How heavy must a charge −1/4 be to bind to a one-electron ion of nuclear charge 15/17?

In atomic units and in the continuum, two distinguishable particles around a fixed centre 3 have H = p₁²/2 + p₂²/(2m) − 15/(17r₁₃) − 15/(68r₂₃) + 1/(4r₁₂). Bound m*, the infimum of the masses m for which H has a level below its continuum.

Final and intermediate bounds are rounded outwards (lower ones down, upper ones up), with their coefficients rounded in the safe direction. Gaps come from the printed bounds.

1. Projection. For m ≤ 12 the threshold is −225/578, and states with particle 1 outside e^(−15r/17) have at least −225/2312 − 225m/9248 ≥ −225/578. With P the projector on that orbital, 1/r₁₂ ≥ P/√(r² + 1.97²), where r = r₂₃, by Cauchy–Schwarz and ⟨r₁₃²⟩ = 289/75 ≤ 1.97². So nothing binds unless particle 2 binds in −W, with rW = (1/4)(15/17 − u/√(1 + u²)) and u = r/1.97. W is positive only for u < 15/8.

2. Hardy. Nothing binds if r²W ≤ 1/(8m). The slope of u²/√(1 + u²) is u(u² + 2)/(1 + u²)^(3/2), which rises until u = √2 and then stays above 1. The maximum of (15/17)u − u²/√(1 + u²) lies at or below u = 0.59, since 0.59·2.3481/1.3481^(3/2) ≥ 15/17. There it equals u²/(1 + u²)^(3/2), which increases up to √2. So it's at most 0.59²/1.3481^(3/2) ≤ 0.223, and m* ≥ 1/(8·(1/4)·1.97·0.223) ≥ 1.138.

3. Bargmann. Binding needs 2m∫rW₊dr > 1. The integral is (1/4)·1.97·[(15/17)u − √(1 + u²)] between 0 and 15/8, or 1773/6800, so m* ≥ 1/(2·(1773/6800)) = 3400/1773 ≥ 1.917.

4. Glaser, Grosse, Martin and Thirring. Binding needs 6m²∫r³W₊²dr ≥ 1. Here ∫u(15/17 − u/√(1 + u²))₊²du = (257/289)·(15/8)² − (15/17)·((15/8)·(17/8) − ln(4)) − ln(17/8) ≤ 0.0802, so m* ≥ 1/((1/4)·1.97·√(6·0.0802)) ≥ 2.927.

5. Binding at m = 6.4. The two atoms now lie at −225/578 and −45/289, and E is the bottom of H's spectrum. Any state's mean energy bounds E from above. Put r₁₂ = x + y, r₁₃ = x + z, r₂₃ = y + z, with volume r₁₂r₁₃r₂₃ dx dy dz. For the weight exp(−αx − βy − γz), let Π = αβγ. In units of 1/Π³, the overlap (the integral of 1) is 2(α + β + γ)(αβ + αγ + βγ) − 4Π, and the integral of 1/r₁₂ is 2α²β² + (α + β + γ)Π. By parts, ψ = e^(−F) has ⟨p²⟩ = ⟨∇²F⟩/2. Between two exponentials with exponents a, b and a′, b′ at a particle, its p² gives (a + b)(a′ + b′) − (ab′ + a′b)(1 − cos θ), with θ the angle there, and the integral of 1 − cos θ₁ is 4α²(β + γ). Take ψ = φ + χ/5, with φ = exp(r₁₂ − 4r₁₃ − 7r₂₃) and χ = exp(−4r₁₃ − 2r₂₃).
φ² has (α, β, γ) = (6, 12, 22), Π = 1584 and overlap 2·40·468 − 4·1584 = 31104. 1/r₁₂ gives 2·72² + 63360 = 73728, 1/r₁₃ gives 2·132² + 63360 = 98208 and 1/r₂₃ gives 2·264² + 63360 = 202752.
Then p₁² gives −73728 + 4·98208 = 319104 and p₂² gives −73728 + 7·202752 = 1345536. The kinetic energy is (1/2)·319104 + (5/64)·1345536 = 264672 and the net attraction is −(1/4)·73728 + (15/17)·98208 + (15/68)·202752 = 1920096/17.
φχ has (α, β, γ) = (7, 8, 17), Π = 952 and overlap 2·32·311 − 4·952 = 16096. 1/r₁₂ gives 2·56² + 30464 = 36736, 1/r₁₃ gives 2·119² + 30464 = 58786 and 1/r₂₃ gives 2·136² + 30464 = 67456. The three 1 − cos θ give 4900, 6144 and 17340.
Then p₁² gives 12·16096 + 4·4900 = 212752 and p₂² gives 12·16096 + 2·6144 = 205440. The kinetic energy is (1/2)·212752 + (5/64)·205440 = 122426 and the net attraction is −(1/4)·36736 + (15/17)·58786 + (15/68)·67456 = 57566.
χ² has (α, β, γ) = (8, 4, 12), Π = 384 and overlap 2·24·176 − 4·384 = 6912. 1/r₁₂ gives 2·32² + 9216 = 11264, 1/r₁₃ gives 2·96² + 9216 = 27648 and 1/r₂₃ gives 2·48² + 9216 = 13824.
Then p₁² gives 4·27648 = 110592 and p₂² gives 2·13824 = 27648. The kinetic energy is (1/2)·110592 + (5/64)·27648 = 57456 and the net attraction is −(1/4)·11264 + (15/17)·27648 + (15/68)·13824 = 418688/17.
Relative to φ², the other two have the weights 0.4·(198/119)³ ≈ 1.8425305 and 0.04·(33/8)³ ≈ 2.8075781. The sums are about 80167.35 for the norm, 651557.8 for the kinetic energy and 288160.9 for the attraction.
Multiplying the exponents by λ gives ⟨H⟩ ≤ 8.12748λ² − 3.59449λ. At λ ≈ 0.2211, E ≤ −3.59449²/(4·8.12748) ≤ −0.39742. That is below −225/578.

Result: 2.927 ≤ m* ≤ 6.4. Relative to the mass at which the two atoms are degenerate, 16, the gaps are 32.9% (Hardy), 28.0% (Bargmann) and 21.7% (squared potential).

Second case. Two distinguishable particles around a fixed centre 3 have H = p₁²/2 + p₂²/(2m) − 15/(17r₁₃) − 5/(17r₂₃) + 1/(3r₁₂).

1. Projection. For m ≤ 27/4 the threshold is −225/578, and states with particle 1 outside e^(−15r/17) have at least −225/2312 − 25m/578 ≥ −225/578. With P the projector on that orbital, 1/r₁₂ ≥ P/√(r² + 1.97²), where r = r₂₃, by Cauchy–Schwarz and ⟨r₁₃²⟩ = 289/75 ≤ 1.97². So nothing binds unless particle 2 binds in −W, with rW = (1/3)(15/17 − u/√(1 + u²)) and u = r/1.97. W is positive only for u < 15/8.

2. Hardy. Nothing binds if r²W ≤ 1/(8m). The maximum of (15/17)u − u²/√(1 + u²) lies at or below u = 0.59, since 0.59·2.3481/1.3481^(3/2) ≥ 15/17. There it equals u²/(1 + u²)^(3/2), which increases up to √2. So it's at most 0.59²/1.3481^(3/2) ≤ 0.223, and m* ≥ 1/(8·(1/3)·1.97·0.223) ≥ 0.853.

3. Bargmann. Binding needs 2m∫rW₊dr > 1. The integral is (1/3)·1.97·[(15/17)u − √(1 + u²)] between 0 and 15/8, or 591/1700, so m* ≥ 1/(2·(591/1700)) = 850/591 ≥ 1.438.

4. Glaser, Grosse, Martin and Thirring. Binding needs 6m²∫r³W₊²dr ≥ 1. Here ∫u(15/17 − u/√(1 + u²))₊²du = (257/289)·(15/8)² − (15/17)·((15/8)·(17/8) − ln(4)) − ln(17/8) ≤ 0.0802, so m* ≥ 1/((1/3)·1.97·√(6·0.0802)) ≥ 2.195.

5. Binding at m = 4.5. The two atoms now lie at −225/578 and −225/1156, and E is the bottom of H's spectrum. Take ψ = φ + χ/3, with φ = exp(2r₁₂ − 7r₁₃ − 12r₂₃) and χ = exp(−8r₁₃ − 4r₂₃).
φ² has (α, β, γ) = (10, 20, 38), Π = 7600 and overlap 2·68·1340 − 4·7600 = 151840. 1/r₁₂ gives 2·200² + 516800 = 596800, 1/r₁₃ gives 2·380² + 516800 = 805600 and 1/r₂₃ gives 2·760² + 516800 = 1672000.
Then p₁² gives −2·596800 + 7·805600 = 4445600 and p₂² gives −2·596800 + 12·1672000 = 18870400. The kinetic energy is (1/2)·4445600 + (1/9)·18870400 = 38875600/9 and the net attraction is −(1/3)·596800 + (15/17)·805600 + (5/17)·1672000 = 51186400/51.
φχ has (α, β, γ) = (13, 14, 31), Π = 5642 and overlap 2·58·1019 − 4·5642 = 95636. 1/r₁₂ gives 2·182² + 327236 = 393484, 1/r₁₃ gives 2·403² + 327236 = 652054 and 1/r₂₃ gives 2·434² + 327236 = 703948. The three 1 − cos θ give 30420, 34496 and 103788.
Then p₁² gives 40·95636 + 16·30420 = 4312160 and p₂² gives 40·95636 + 8·34496 = 4101408. The kinetic energy is (1/2)·4312160 + (1/9)·4101408 = 2611792 and the net attraction is −(1/3)·393484 + (15/17)·652054 + (5/17)·703948 = 33212422/51.
χ² has (α, β, γ) = (16, 8, 24), Π = 3072 and overlap 2·48·704 − 4·3072 = 55296. 1/r₁₂ gives 2·128² + 147456 = 180224, 1/r₁₃ gives 2·384² + 147456 = 442368 and 1/r₂₃ gives 2·192² + 147456 = 221184.
Then p₁² gives 8·442368 = 3538944 and p₂² gives 4·221184 = 884736. The kinetic energy is (1/2)·3538944 + (1/9)·884736 = 1867776 and the net attraction is −(1/3)·180224 + (15/17)·442368 + (5/17)·221184 = 20160512/51.
Relative to φ², the other two have the weights (2/3)·(3800/2821)³ ≈ 1.6294846 and (1/9)·(475/192)³ ≈ 1.6824208. The sums are about 400708.5 for the norm, 11717770 for the kinetic energy and 2729882 for the attraction.
Multiplying the exponents by λ gives ⟨H⟩ ≤ 29.2427λ² − 6.81263λ. At λ ≈ 0.1165, E ≤ −6.81263²/(4·29.2427) ≤ −0.39678. That is below −225/578.

Result: 2.195 ≤ m* ≤ 4.5. Relative to the mass at which the two atoms are degenerate, 9, the gaps are 40.5% (Hardy), 34.0% (Bargmann) and 25.6% (squared potential).